Choosing operators to bound an electron attachment energy: one C–C π bond and one C–H σ bond of the molecule C=C(F)CC with its C1–H7 bond stretched to 2.35 Å

The molecule C₄H₇F (SMILES C=C(F)CC, with its heavy atoms numbered from the left), with its C1–H7 bond stretched from 1.08 to 2.35 Å. Bond lengths in Å: C1–C2 1.32. We keep 4 electrons in 4 localized RHF/6-31G orbitals, and freeze the other 36. Filled in the mean field: 1 = π(C1–C2), 2 = σ(C1–H7). Empty: 3 = σ*(C1–H7), 4 = π*(C1–C2).

Let a_p and b_p remove an up and a down electron from orbital p, and E_pq = a_p†a_q + b_p†b_q. Then H = Σ h_pq E_pq + ½ Σ (pq|rs) (E_pq E_rs − δ_qr E_ps) is defined by these rounded integrals, with h_pq = h_qp and (pq|rs) = (qp|rs) = (rs|pq). Any others are set to zero. That can drop small repulsion integrals, apart from their mean field, which we add to h. With that and the rounding, this H is only a model of the active space. Energies are in millihartree.
h11 = −1465, h22 = −1369, h33 = −1270, h44 = −1127, h14 = −119, h23 = −209
(11|11) = 465, (11|22) = 294, (11|33) = 324, (11|44) = 470, (22|22) = 425, (22|33) = 443, (22|44) = 292, (33|33) = 489, (33|44) = 324, (44|44) = 502
(12|12) = 11, (13|13) = 11, (14|14) = 142, (23|23) = 174, (24|24) = 11, (34|34) = 13
(11|14) = 3, (11|23) = 112, (22|14) = 63, (22|23) = −4, (33|14) = 78, (33|23) = 8, (44|14) = −22, (44|23) = 113
(12|13) = 10, (12|24) = 10, (12|34) = 11, (13|24) = 10, (13|34) = 11, (14|23) = 43, (24|34) = 11

Let E₁ be the lowest energy of this finite-basis H for 4 electrons with total spin 0 (sector 1), and E₂ that for 5 electrons with total spin 1/2 (sector 2), in the same orbitals. To bound E₂ − E₁ we need both energies from both sides. ⟨H⟩ is linear in the moments γ_pq = ⟨E_pq⟩ and Γ(pq|rs) = ⟨E_pq E_rs⟩ − δ_qr γ_ps, the spin-free one- and two-electron reduced density matrices (RDMs). As H is real, we can take the state to be real, with γ_pq = γ_qp and Γ(pq|rs) = Γ(rs|pq) = Γ(qp|sr). Minimizing ⟨H⟩ over all values of the moments that meet a chosen set of necessary conditions is a semidefinite program, and gives a lower bound (the variational 2-RDM method, or bootstrap).

Our operators are the excitations E_pq, the triplet excitations M_pq = √6 b_p†a_q, the singlet pairs S_pq = b_q a_p + b_p a_q, the triplet pairs T_pq = √6 a_q a_p, the hole pairs S† and T†, and c_p = √2 a_p and c†. The square roots only clear fractions. Averaging a state over all directions of its spin leaves γ and Γ unchanged, so we always do so, for trial states too. Then γ and Γ determine the averages of our operators' products. Normal ordering gives
⟨E_pq†E_rs⟩ = δ_pr γ_qs + Γ(qp|rs)
⟨M_pq†M_rs⟩ = 3δ_pr γ_qs − Γ(qp|rs) − 2Γ(qs|rp)
⟨S_pq†S_rs⟩ = Γ(pr|qs) + Γ(ps|qr)
For holes, add 2δ_pq w_rs + 2δ_rs w_pq − δ_ps w_rq − δ_rq w_ps to each Γ(pq|rs), where w = δ − γ.

The N-representability conditions that we impose are:
- Sum rules, two for the number of electrons and one for the total spin: in sector 1, Σ γ_pp = 4, Σ_r Γ(pq|rr) = 3γ_pq and Σ_r Γ(pr|rq) = 0, and in sector 2, Σ γ_pp = 5, Σ_r Γ(pq|rr) = 4γ_pq and Σ Γ(pq|qp) = −4.
- Box bounds: 0 ≤ γ_pp ≤ 2, 0 ≤ Γ(pp|qq) ≤ 4, and any other γ is within ±1 and Γ within ±2.
- ⟨A†A⟩ ≥ 0 for each single operator A above.
- The square O†O has ⟨O†O⟩ ≥ 0 for every real combination O of the operators in a chosen basis, so that their moment matrix ⟨A†B⟩ is positive semidefinite. It has a block for each type of operator, and the constant 1 counts as type E. Complete blocks give the P (S, T), Q (S†, T†) and G (E, M) conditions.

This H is small enough to diagonalize, so we do that first. To make a trial state for each sector, we take the main kets of its exact lowest state, and optimize and round their amplitudes. Each trial state, which we don't normalize, gives an upper bound. In its kets, pq creates the singlet pair a_p†b_q† + a_q†b_p†, pp creates a_p†b_p†, and a lone p creates a_p†.
ψ₁ = 50|11 22⟩ − 19|11 33⟩ − 10|22 44⟩ + 4|33 44⟩ + 2|12 34⟩
Its energy is U₁ ≈ −3722.212, and its correlation energy, counted from its first ket, is 98. The orbitals hold 1.92, 1.74, 0.26 and 0.08 electrons.

ψ₂ = 100|11 22 3⟩ − 17|22 44 3⟩ − 10|14 22 3⟩ + 5|22 34 1⟩ + 3|14 33 2⟩ + 2|11 44 2⟩ − 2|11 44 3⟩ − 2|12 33 4⟩ − 2|33 44 2⟩
Its energy is U₂ ≈ −3591.913, and its correlation energy, counted from the determinant of its most occupied natural orbitals, is 30. The orbitals hold 1.91, 1.99, 1.00 and 0.09 electrons, each rounded separately. We also solve each sector with complete blocks beforehand, and use those bounds and the exact energies to decide when to stop.

Each sector's gap is its U minus its lower bound, a gain is a rise of that bound, and the window on E₂ − E₁ is the sum of the two gaps. We use one basis for both sectors. We start with the operators that come nearest to annihilating ψ₁:
Block E: all but the constant, E11, E22, E31, E32, E41 and E42
Block M: all but M31, M32, M41 and M42
Block S: all but S11, S12 and S22
Block S†: all but S33†, S34† and S44†
Block T: all but T12 and T13
Block T†: all but T24† and T34†
Block c: c3, c4
Block c†: c1†, c2†
The bounds are then −4514 and −4540.

At each step we look for single operators or groups of up to three that would rule out either sector's minimizer, and shortlist them by cheap estimates that use the trial states. We try each candidate by solving both sectors again, and keep the one that narrows the window most per operator. Those that we show or work through are picked afterwards: the winner, the best for each sector alone, and a sample that favours the better ones. We give each with the lowest eigenvalue that its block would have at each sector's minimizer. It can gain only where that is negative. Choices are made before rounding, and ties or very near ties are broken arbitrarily. Gains, losses and computed bounds follow from the rounded gaps, so a very small gain or loss shows as zero. Moments, matrix entries, weights and other diagnostics are each rounded from unrounded values, so they can disagree in the last digits, or show as zero when small. Numbers are computed in floating point unless they are called proved. Proved bounds are rounded outwards, and their differences come from the printed numbers. By the minimizer we mean the optimal moments, taken near their analytic centre if they aren't unique.

The dual solution is a certificate: it writes ⟨H⟩ as the bound plus nonnegative terms, such as weighted squares. A term's slack is its value in ψ, so the slacks add up to the gap and show where the bound, or ψ, falls short. In a tight certificate, an operator's square can therefore have a large weight only if the operator nearly annihilates ψ. A certificate's split into squares isn't unique, so squares that we quote in different places can come from different splits.

Step 1. The gaps are 792 and 948. We try 21 candidates, and show 6.
Sector 1. Slack in each block or other part of the certificate, leaving out any that rounds to zero: box bounds 716, single operators 11, E 14, M 13, S 17, S† 19, c 1, c† 1.
The minimizer in sector 2 has Γ(23|23) = −2 (0.00 in ψ₂; coefficient 174 in ⟨H⟩, counting every term with this moment), Γ(14|23) = −2 (−0.08 in ψ₂; coefficient 86 in ⟨H⟩), γ22 = 1.56, γ33 = 1.16, γ44 = 0.75, Γ(14|32) = −0.39, Γ(14|41) = −0.27 and Γ(23|32) = −0.72. For O = E32 + 0.8 E14 + 0.8 E23,
⟨O†O⟩ = [γ22 + Γ(23|32)] + 0.64[γ44 + Γ(14|41)] + 0.64[γ33 + Γ(23|32)] + 1.6Γ(14|23) + 1.6Γ(23|23) + 1.28Γ(14|32) = 0.84 + 0.31 + 0.28 − 3.20 − 3.20 − 0.50 = −5.47, against 1.0 in ψ₂.
add | eigenvalue in sector 1 | in sector 2 | gain in sector 1 | in sector 2
E22, E32, E41 | −3.5 | −5.0 | 629 | 794
E32 | −2.2 | −2.6 | 422 | 493
M41 | −6.0 | −6.7 | 295 | 280
S11, S22 | −6.4 | −6.6 | 539 | 457
S22 | −4.3 | −4.3 | 286 | 231
S33† | −4.3 | −5.8 | 299 | 454
We keep E32, which moves an electron from σ(C1–H7) to σ*(C1–H7).

Step 2. The gaps are 370 and 455. We try 17 candidates, and show 8.
The minimizer in sector 2 has Γ(24|24) = −2 (−0.04 in ψ₂; coefficient 11 in ⟨H⟩), γ22 = 1.55, γ44 = 0.69, Γ(22|22) = 1.10 and Γ(44|44) = 0.49. For O = S22† + 0.8 S44†,
⟨O†O⟩ = [4 − 4γ22 + 2Γ(22|22)] + 0.64[4 − 4γ44 + 2Γ(44|44)] + 3.2Γ(24|24) = 0.00 + 1.42 − 6.40 = −4.98, against 2.3 in ψ₂.
add | eigenvalue 1 | eigenvalue 2 | gain 1 | gain 2
E22, E41 | −1.2 | −2.9 | 207 | 301
M41 | −4.5 | −5.4 | 201 | 243
M42 | −5.0 | −5.5 | 59 | 76
S11 | −4.4 | −4.6 | 247 | 219
S12 | −1.5 | −1.5 | 33 | 47
S22 | −3.0 | −2.8 | 40 | 19
S33† | −3.0 | −4.3 | 41 | 118
S44† | −4.4 | −5.0 | 237 | 305
We keep S44†, which puts a singlet pair into π*(C1–C2). The new certificate in sector 2 has S44† in the square of S11† − 0.76 S14† + 0.48 S44† + 0.08 S22† + …, with weight 74, and its cross terms with S44† supply all of the coefficient 142 of Γ(14|14) in ⟨H⟩.

Step 3. The gaps are 133.1 and 149.6. We try 16 candidates, and show 7.
Sector 1. Slack by part: box bounds 61, E 19, M 30, S 1, S† 22.
Sector 1. Terms with most slack, taking at most one from each block: 20(2 + Γ(13|24)) has 39; 11(2 + Γ(13|13)) has 22.
Sector 2. Slack by part: box bounds 62, single operators 1, E 61, M 1, S 1, S† 17, T† 7.
Sector 2. Terms with most slack: the square of E23 + 0.55 E32 + 0.45 E14 + 0.24 E44 + … with weight 166 has 52; 20(2 + Γ(13|24)) has 40.
The minimizer in sector 2 has γ23 = −0.34 (0.00 in ψ₂; coefficient −418 in ⟨H⟩), γ33 = 1.07, Γ(23|32) = −0.93, Γ(23|33) = 0.01 and Γ(33|33) = 0.14. For O = E23 − 0.7 E33 + 0.9,
⟨O†O⟩ = [γ33 + Γ(23|32)] + 0.49[γ33 + Γ(33|33)] + 0.81 − 1.4Γ(23|33) + 1.8γ23 − 1.26γ33 = 0.14 + 0.59 + 0.81 − 0.01 − 0.61 − 1.35 = −0.43, against 0.047 in ψ₂.
add | eigenvalue 1 | eigenvalue 2 | gain 1 | gain 2
1 | −0.021 | −0.25 | 0.3 | 30.5
E42 | −1.4 | −1.3 | 36.3 | 34.9
M31 | −4.8 | −5.5 | 55.1 | 75.9
S22 | −0.73 | −0.020 | 17.4 | 0.2
S33† | −3.0 | −4.0 | 40.8 | 81.5
S34† | −1.7 | −2.1 | 46.2 | 53.0
T34† | −0.24 | −0.78 | 3.1 | 31.6
We keep M31, which moves an electron from π(C1–C2) to σ*(C1–H7) and flips its spin.

Step 4. The gaps are 78.0 and 73.7. We try 18 candidates, and show 9.
Sector 1. Slack by part: E 13, M 36, S 4, S† 25.
Sector 1. Terms with most slack: the square of M34 + 0.97 M24 − 0.52 M31 − 0.41 M12 + … with weight 12 has 19; the square of S11† + 0.46 S44† + 0.19 S22† + 0.1 S14† + … with weight 66 has 18.
The minimizer in sector 1 has Γ(13|24) = −1.24 (−0.07 in ψ₁; coefficient 20 in ⟨H⟩), γ11 = 1.65, γ44 = 0.35, Γ(13|31) = −0.21 and Γ(24|42) = −0.10. For O = E24 + 0.6 E31,
⟨O†O⟩ = [γ44 + Γ(24|42)] + 0.36[γ11 + Γ(13|31)] + 1.2Γ(13|24) = 0.25 + 0.52 − 1.49 = −0.72, against 0.53 in ψ₁.
add | eigenvalue 1 | eigenvalue 2 | gain 1 | gain 2
E11 | −0.19 | −0.22 | 4.3 | 19.4
E31 | −0.54 | −0.078 | 4.1 | 0.4
E42 | −0.62 | −0.018 | 6.0 | 0.1
M41 | −1.2 | −0.041 | 6.2 | 1.1
M42 | −0.33 | −0.068 | 10.4 | 1.1
S11 | −0.41 | −0.12 | 22.8 | 1.2
S12 | −0.49 | −0.023 | 6.3 | 0.1
S33† | −1.0 | −0.78 | 25.7 | 55.2
T34† | 0 | −0.014 | 0.0 | 0.1
We keep S33†, which puts a singlet pair into σ*(C1–H7). The new certificate in sector 2 has S33† in the square of S23† − 0.83 S33† − 0.71 S22† − 0.12 S14† + …, with weight 67, and its cross terms with S33† supply 159 of the coefficient 174 of Γ(23|23) in ⟨H⟩.

Step 5. The gaps are 52.3 and 18.46. We try 17 candidates, and show 7.
Sector 1. Slack by part: E 12, M 27, S 3, S† 10.
Sector 2. Slack by part: single operators 0.1, E 10.8, M 5.6, S 0.2, S† 1.7, T† 0.1.
Sector 2. Terms with most slack: the square of E14 − 0.35 E44 + 0.32 E23 + 0.32 E32 + … with weight 73 has 8.7; the square of M11 − 0.57 M14 + 0.1 M33 + 0.08 M22 + … with weight 65 has 3.1.
The minimizer in sector 1 has Γ(22|23) = 0.30 (0.00 in ψ₁; coefficient −8 in ⟨H⟩), Γ(22|22) = 1.62, Γ(22|33) = 0.02, Γ(23|23) = −0.69, Γ(23|32) = 0.02, Γ(23|33) = 0.03 and Γ(33|33) = 0.23. For O = S23 − S33 − 0.5 S22,
⟨O†O⟩ = [Γ(22|33) + Γ(23|32)] + 2Γ(33|33) + 0.5Γ(22|22) − 4Γ(23|33) − 2Γ(22|23) + 2Γ(23|23) = 0.04 + 0.46 + 0.81 − 0.12 − 0.60 − 1.38 = −0.79, against 0.052 in ψ₁.
add | eigenvalue 1 | eigenvalue 2 | gain 1 | gain 2
E22, E41 | −0.26 | −0.14 | 15.1 | 10.61
E41 | −0.17 | −0.13 | 9.1 | 10.57
E42 | −0.20 | −0.020 | 1.0 | 0.39
M42 | −0.20 | −0.0053 | 6.3 | 0.13
S22 | −0.36 | −0.00052 | 16.6 | 0.01
S34† | −0.42 | −0.063 | 7.9 | 1.08
T24† | 0 | −0.013 | 0.0 | 0.14
We keep E41, which moves an electron from π(C1–C2) to π*(C1–C2). To see why E14 and E41 go together, note that E14|22 44 3⟩ = E41|11 22 3⟩. These kets have amplitudes −17 and 100 in ψ₂, so they cancel in E14 + 0.17 E41. Its square averages to 0.067 in ψ₂, against 0.12 for E14 alone. The new certificate in sector 2 has E41 in the square of E14 + 0.28 E23 − 0.24 E44 + 0.2 E41 + …, with weight 126, and its cross terms with E41 supply 51 of the coefficient 142 of Γ(14|14) in ⟨H⟩.

Step 6. The gaps are 43.2 and 7.89. We try 16 candidates, and show 9.
Sector 1. Terms with most slack: the square of M24 + 0.62 M34 − 0.3 M31 − 0.12 M21 + … with weight 28 has 12; the square of E23 − 0.55 E33 + 0.48 E32 + 0.47 E44 + … with weight 52 has 11; the square of S11† + 0.33 S44† + 0.28 S22† − 0.2 S14† + … with weight 62 has 4.3.
Sector 2. Slack by part: single operators 0.2, E 1.7, M 5.0, S 0.3, S† 0.6, T† 0.1.
Sector 2. Terms with most slack: the square of M11 − 0.75 M14 + 0.17 M44 + 0.14 M33 + … with weight 45 has 3.1; the square of E13 + 0.74 E24 − 0.43 E21 + 0.28 E12 + … with weight 10 has 1.0.
The minimizer in sector 1 has Γ(13|24) = −0.94 (−0.07 in ψ₁; coefficient 20 in ⟨H⟩), γ22 = 1.65, γ33 = 0.34, Γ(13|31) = −0.24 and Γ(24|42) = −0.11. For O = E13 + 0.5 E42,
⟨O†O⟩ = [γ33 + Γ(13|31)] + 0.25[γ22 + Γ(24|42)] + Γ(13|24) = 0.10 + 0.39 − 0.94 = −0.45, against 0.36 in ψ₁.
add | eigenvalue 1 | eigenvalue 2 | gain 1 | gain 2
1 | −0.047 | −0.010 | 4.1 | 0.24
E22 | −0.087 | −0.0093 | 6.0 | 0.04
E31 | −0.40 | −0.12 | 9.2 | 2.47
E42 | −0.37 | −0.014 | 7.6 | 0.16
M32, M41 | −1.3 | −0.14 | 14.6 | 3.16
M41 | −0.32 | −0.092 | 3.3 | 2.30
S11 | −0.18 | −0.066 | 8.6 | 1.30
S22 | −0.38 | −0.00044 | 18.5 | 0.00
S34† | −0.47 | −0.12 | 15.9 | 2.72
We keep S34†, which puts a singlet pair into σ*(C1–H7) and π*(C1–C2). Note that S12†|12 34⟩ = −2 S34†|11 22⟩. These kets have amplitudes 2 and 50 in ψ₁, so they cancel in S12† + 0.08 S34†. Its square averages to 0.0090 in ψ₁, against 0.021 for S12† alone. The new certificate in sector 1 has S34† in the square of S12† + 0.57 S13† + 0.16 S34† + 0.15 S24†, with weight 63, and its cross terms with S34† supply 21 of the coefficient 86 of Γ(14|23) in ⟨H⟩.

Step 7. The gaps are 27.33 and 5.17. We try 17 candidates, and show 9.
Sector 1. Terms with most slack: the square of M34 − 0.67 M24 + 0.16 M13 − 0.1 M43 + … with weight 32 has 8; the square of E14 + 0.34 E41 + 0.33 E23 − 0.25 E44 + … with weight 89 has 4.4; the square of S11† + 0.46 S23† + 0.35 S22† + 0.33 S44† + … with weight 53 has 3.7.
Sector 2. Slack by part: single operators 0.2, E 1.1, M 2.0, S 0.7, S† 1.1, T† 0.1.
Sector 2. Terms with most slack: the square of M11 − 0.68 M14 + 0.21 M44 + 0.16 M22 + … with weight 42 has 1.7; the square of S12† + 0.64 S13† + 0.44 S24† + 0.18 S34† with weight 34 has 0.9.
The minimizer in sector 1 has Γ(33|33) = 0.14 (0.25 in ψ₁), Γ(22|22) = 1.70 and Γ(23|23) = −0.66. For O = S33 + 0.4 S22,
⟨O†O⟩ = 2Γ(33|33) + 0.32Γ(22|22) + 1.6Γ(23|23) = 0.28 + 0.54 − 1.06 = −0.24, against 0.001 in ψ₁.
add | eigenvalue 1 | eigenvalue 2 | gain 1 | gain 2
1, E22 | −0.091 | −0.010 | 20.09 | 0.57
E11 | −0.026 | −0.019 | 1.51 | 0.52
E22 | −0.051 | −0.0082 | 2.52 | 0.15
M32 | −0.22 | −0.000020 | 4.68 | 0.00
M42 | −0.013 | −0.0067 | 0.12 | 0.12
S11 | −0.22 | −0.063 | 9.29 | 1.22
S22 | −0.31 | −0.00016 | 15.84 | 0.00
T24† | 0 | −0.0087 | 0.00 | 0.04
T34† | 0 | −0.035 | 0.00 | 0.38
We keep S22, which takes a singlet pair from σ(C1–H7). Note that S33|11 33⟩ = S22|11 22⟩. These kets have amplitudes −19 and 50 in ψ₁, so they cancel in S33 + 0.38 S22. Its square averages to 0.0001 in ψ₁, against 0.50 for S33 alone. The new certificate in sector 1 has S22 in the square of S33 − 0.79 S23 + 0.39 S22 + 0.07 S44 + …, with weight 50, and its cross terms with S22 supply 79 of the coefficient 174 of Γ(23|23) in ⟨H⟩.

Step 8. The gaps are 11.49 and 5.17. We try 17 candidates, and show 6.
Sector 1. Terms with most slack: the square of E14 − 0.26 E44 + 0.26 E41 + 0.25 E23 + … with weight 148 has 3.3; the square of S12† + 0.22 S34† + 0.2 S24† + 0.03 S13† with weight 45 has 2.1; the square of M34 − 0.95 M24 − 0.09 M13 − 0.08 M12 + … with weight 8.4 has 1.9.
The minimizer in sector 1 has γ33 = 0.287 (0.257 in ψ₁), Γ(22|22) = 1.684 (1.74 in ψ₁), γ22 = 1.713, Γ(22|33) = 0.001 and Γ(33|33) = 0.258. For O = E22 + E33 − 1.9,
⟨O†O⟩ = [γ22 + Γ(22|22)] + [γ33 + Γ(33|33)] + 3.61 + 2Γ(22|33) − 3.8γ22 − 3.8γ33 = 3.397 + 0.545 + 3.610 + 0.002 − 6.509 − 1.091 = −0.046, against 0.010 in ψ₁.
add | eigenvalue 1 | eigenvalue 2 | gain 1 | gain 2
1, E22 | −0.032 | −0.010 | 4.69 | 0.57
E11 | −0.019 | −0.020 | 1.07 | 0.53
E31 | −0.00066 | −0.050 | 0.02 | 1.02
S11 | −0.14 | −0.065 | 4.93 | 1.28
S12 | −0.00047 | −0.0081 | 0.00 | 0.07
T34† | 0 | −0.035 | 0.00 | 0.38
We keep S11, which takes a singlet pair from π(C1–C2). Note that S44|22 44⟩ = S11|11 22⟩. These kets have amplitudes −10 and 50 in ψ₁, so they cancel in S44 + 0.2 S11. Its square averages to 0.0001 in ψ₁, against 0.16 for S44 alone. The new certificate in sector 1 has S11 in the square of S44 − 0.73 S14 + 0.19 S11 + 0.14 S33 + …, with weight 45, and its cross terms with S11 supply 35 of the coefficient 142 of Γ(14|14) in ⟨H⟩.

Step 9. The gaps are 6.56 and 3.89. We try 16 candidates, and show 8.
The minimizer in sector 1 has Γ(13|24) = −0.25 (−0.07 in ψ₁; coefficient 20 in ⟨H⟩). For A = M14, B = M41 and C = M32,
⟨A†A⟩ = 3γ44 − 2Γ(11|44) − Γ(14|41) = 0.261
⟨A†B⟩ = −3Γ(14|14) = 1.19, ⟨B†B⟩ = 3γ11 − 2Γ(11|44) − Γ(14|41) = 5.71
⟨A†C⟩ = −2Γ(13|24) − Γ(14|23) = 0.64, ⟨B†C⟩ = −2Γ(12|34) − Γ(14|32) = 0.03, ⟨C†C⟩ = 3γ22 − 2Γ(22|33) − Γ(23|32) = 5.23
So O = A − 0.2B − 0.1C has ⟨O†O⟩ = −0.061, against 0.022 in ψ₁.
add | eigenvalue 1 | eigenvalue 2 | gain 1 | gain 2
E11, E22 | −0.0079 | −0.0066 | 0.82 | 0.10
E31 | −0.00071 | −0.027 | 0.01 | 0.69
E42 | −0.00014 | −0.000024 | 0.01 | 0.00
M32 | −0.12 | −0.0011 | 0.47 | 0.01
M32, M41 | −0.35 | −0.020 | 1.17 | 0.44
M41 | −0.025 | −0.019 | 0.05 | 0.33
S12 | −0.010 | −0.0067 | 0.10 | 0.14
T34† | 0 | −0.018 | 0.00 | 0.26
We keep M32 and M41. Note that M14|22 44⟩ = −M41|11 22⟩. These kets have amplitudes −10 and 50 in ψ₁, so they cancel in M14 − 0.2 M41. Its square averages to 0.0084 in ψ₁, against 0.24 for M14 alone. The new certificate in sector 1 has M41 in the square of M14 + 0.48 M23 − 0.24 M32 − 0.23 M41 + 0.16 M11 + …, with weight 5.2, and its cross terms with M41 supply 1.1 of the coefficient 6 of Γ(11|14) in ⟨H⟩.

Step 10. The gaps are 5.39 and 3.45. We try 12 candidates, and show 6.
Sector 1. Slack by part: single operators 0.3, E 3.1, M 0.1, S 0.4, S† 1.1, T 0.2, T† 0.2.
Sector 2. Slack by part: single operators 0.34, E 0.48, M 0.84, S 0.57, S† 0.87, T† 0.35.
Sector 2. Terms with most slack: the square of M14 − 0.23 M23 − 0.17 M41 + 0.14 M22 + … with weight 37 has 0.6; the square of S12† + 0.42 S13† + 0.28 S24† + 0.16 S34† with weight 35 has 0.5; the square of E14 + 0.26 E23 + 0.25 E33 − 0.21 E44 + … with weight 174 has 0.5.
The minimizer in sector 1 has γ44 = 0.0901 (0.083 in ψ₁), Γ(11|11) = 1.900 (1.912 in ψ₁), γ11 = 1.9099, Γ(11|44) = 0.0035 and Γ(44|44) = 0.082. For O = E11 + E44 − 2,
⟨O†O⟩ = [γ11 + Γ(11|11)] + [γ44 + Γ(44|44)] + 4 + 2Γ(11|44) − 4γ11 − 4γ44 = 3.8099 + 0.1721 + 4.0000 + 0.0070 − 7.6396 − 0.3604 = −0.0110, against 0 in ψ₁.
add | eigenvalue 1 | eigenvalue 2 | gain 1 | gain 2
1 | −0.0011 | −0.0013 | 0.03 | 0.02
1, E11 | −0.0034 | −0.0093 | 1.88 | 0.31
E11, E22 | −0.013 | −0.011 | 1.88 | 0.31
E22 | −0.0013 | −0.00047 | 0.03 | 0.02
E31 | −0.00064 | −0.023 | 0.02 | 0.66
S12 | −0.0050 | −0.0089 | 0.07 | 0.09
We keep the constant and E11. The sum E11 + E44 counts the electrons in π(C1–C2) and π*(C1–C2) together, and that number fluctuates much less than its parts: its variance is 0 in ψ₁, against 0.15 for E11 alone. The new certificate in sector 1 has E11 in the square of E44 + 0.98 E11 − 0.35 E14 − 1.97 + …, with weight 186, and its cross terms with E11 supply −127 of the coefficient −238 of γ14 in ⟨H⟩.

With 12 operators added, the gaps are 3.51 and 3.14. We stop here, because little is left to gain in this way. Complete blocks would leave 3.45 and 2.369.

The sum-of-squares certificate for the conditions that we chose, rounded to rational numbers and verified in exact arithmetic, proves E₁ ≥ −3725.72. These are some of its main squares:
weight | operator | slack
208 | E14 − 0.34 E44 − 0.3 E11 + 0.63 + … | 0.69
162 | E44 + 0.99 E11 + 0.69 E23 − 1.99 + … | 0.20
42 | M14 + 0.26 M44 − 0.2 M41 + 0.07 M11 + … | 0.20
35 | M23 − 0.39 M32 − 0.05 M41 + … | 0.21
The sum E11 + E44 counts the electrons in π(C1–C2) and π*(C1–C2) together, and that number fluctuates much less than its parts: its variance is 0 in ψ₁, against 0.15 for E44 alone.

The sum-of-squares certificate for the conditions that we chose, rounded to rational numbers and verified in exact arithmetic, proves E₂ ≥ −3595.06. These are some of its main squares:
weight | operator | slack
200 | E14 + 0.22 E33 + 0.21 E23 + 0.19 E41 + … | 0.40
45 | M14 + 0.25 M22 − 0.18 M41 − 0.15 M23 + … | 0.55
41 | S14† − 0.28 S11† + 0.18 S33† − 0.18 S44† | 0.15
21 | E44 + 0.96 E11 − 0.74 E33 − 1.21 + … | 0.14

With the trial states, we have proved −3725.72 ≤ E₁ ≤ −3722.21 and −3595.06 ≤ E₂ ≤ −3591.91, and so 127.15 ≤ E₂ − E₁ ≤ 133.81. In particular, sector 1 is the lower. This holds for this rounded H, and is not a bound for the real molecule. Our earlier diagonalization gave E₂ − E₁ ≈ 130.82.